The Hartree–Fock weight in dichlorine peroxide, from energy moments

Dichlorine peroxide, Cl₂O₂, has the SMILES ClOOCl, whose order numbers its heavy atoms. The conformer taken has these (x, y, z) in Å and their images under (x, y) → (−x, −y): Cl1 (−0.10, 1.67, −0.62), O2 (0.41, 0.54, 0.62). Ĥ is the Coulomb Hamiltonian of 8 electrons (42 more are frozen) in 8 orbitals: 11b² 12a² 13a² 12b² of Hartree–Fock (RHF) in cc-pVDZ, and the span of their 4 most occupied MP2 natural virtuals. Its rounded integrals define a finite-basis problem, not the continuum one. Energies are in mEh, with totals counted from E(RHF) = −1068.477 Eh. The Fock levels are 11b −504, 12a −494, 13a −472, 12b −467, 14a 829, 13b 858, 15a 934 and 14b 938. Percentages are uncertified weights of vectors in excitations i → a of the RHF determinant (only the largest are listed).

ψ is the lowest of 900 ¹A states (in C₂), with energy E₀. Bound w = |⟨Φ|ψ⟩|², for the RHF determinant Φ, from its Lanczos coefficients a_k (diagonal) and b_k, which encode its energy moments, and a sharp floor under the second level. Bounds are rounded outwards. Widths are taken from the printed bounds; other table entries, intermediate steps and diagnostics use unrounded values.

As exceptions, (V/D)², the share of the variance and the share of the slack come from the printed numbers.

The second ¹A level (48% 13a → 14a), rounded down, is β = 921. A verified Cholesky factorization of Ĥ − β plus a rank-one term proves that only ψ lies below it (this step needs the whole matrix, and is not timed below). So w is Φ's whole weight below 921. These are the heaviest excitations in ψ, each with the norm V and mean energy D of its part of ĤΦ, and the first-order weight (V/D)² (all uncertified):
excitation | coupling V | energy D | (V/D)² | weight in ψ
11b 12a → 14a 13b | 97 | 2461 | 0.0016 | 0.0023
11b 12a → 15a 14b | 79 | 2652 | 0.00089 | 0.0013
11b 12b → 13b 14b | 72 | 2311 | 0.00097 | 0.00089
11b 12b → 14a 15a | 67 | 2271 | 0.00087 | 0.00079
12a 12b → 14a 14b | 64 | 2255 | 0.00081 | 0.00074

Their V² make up 36% of the variance, b₁² = 286.46². With a₁ = 0, Cantelli's inequality gives w ≥ 921²/(921² + 286.46²) ≈ 0.911. Next, a₂ = 2226.31, so the Ritz values are 1113.155 ∓ √(1113.155² + 286.46²) = −36.27 and 2262.58. As E₀ is below the first, averaging (Ĥ − 2262.58)² in Φ gives w ≤ (286.46² + 2262.58²)/2298.85² ≈ 0.9843 (Gauss). For the other side, the pivots of the Lanczos matrix minus β start from d₁ = −921, with d₂ = 2226.31 − 921 + 286.46²/921 = 1394.4. Closing the chain with a* = β + b₂²/d₂ = 921 + 370.92²/1394.4 = 1019.7 makes β an eigenvalue, with the levels −38.4, 921 and 2363.4 (Gauss–Radau) and the lowest eigenvector (1, −0.1342, 0.0470). No spectrum with these moments has less weight below β (Chebyshev–Markov–Stieltjes), so w ≥ 1/(1 + 0.1342² + 0.0470²) ≈ 0.9801.

Repeating this for 5 steps (2 ms to find a_k and b_k), the lowest levels also enclose E₀ (Lehmann, Ritz). The last column uses the uncertified w = 0.98353:
k | a_k | b_k | d_k | a* | E₀ ≥ | E₀ ≤ | w ≥ | w ≤ | width/(1 − w)
1 | 0 | 286 | −921 | 832 | −89.1 | 0 | 0.911 | 1 | 5.4
2 | 2226 | 371 | 1394 | 1020 | −38.5 | −36.2 | 0.9801 | 0.9843 | 0.26
3 | 4034 | 939 | 3014 | 1213 | −36.93 | −36.80 | 0.98335 | 0.98363 | 0.017
4 | 2949 | 1418 | 1736 | 2080 | −36.874 | −36.851 | 0.983482 | 0.983551 | 0.0042
5 | 5681 | 944 | 3602 | 1169 | −36.8587 | −36.8575 | 0.9835313 | 0.9835354 | 0.00025

At k = 3, 64% of the slack is in the lower bound, whose spectrum puts 0.00060 at 921. The true second level has 1.3×10⁻⁷, and the heaviest excited levels have 0.0014 at 1832 (37% 11b 12a → 14a 13b), 0.0060 at 2277 (11% 13a 12b → 15a 14b) and 0.0018 at 2311 (22% 11b 13a → 15a 14b), uncertified. Lowering β to 442 or 155 would leave w ≥ 0.98283 or 0.9798. Knowing E₀ = −36.86 would give Eckart's w ≥ 921/957.86 ≈ 0.961, and Gordon's w ≤ 1/(1 + (36.86/286.46)²) ≈ 0.984, and then [0.98311, 0.98356] at k = 2, [0.983506, 0.983536] at k = 3 and [0.9835296, 0.9835345] at k = 4.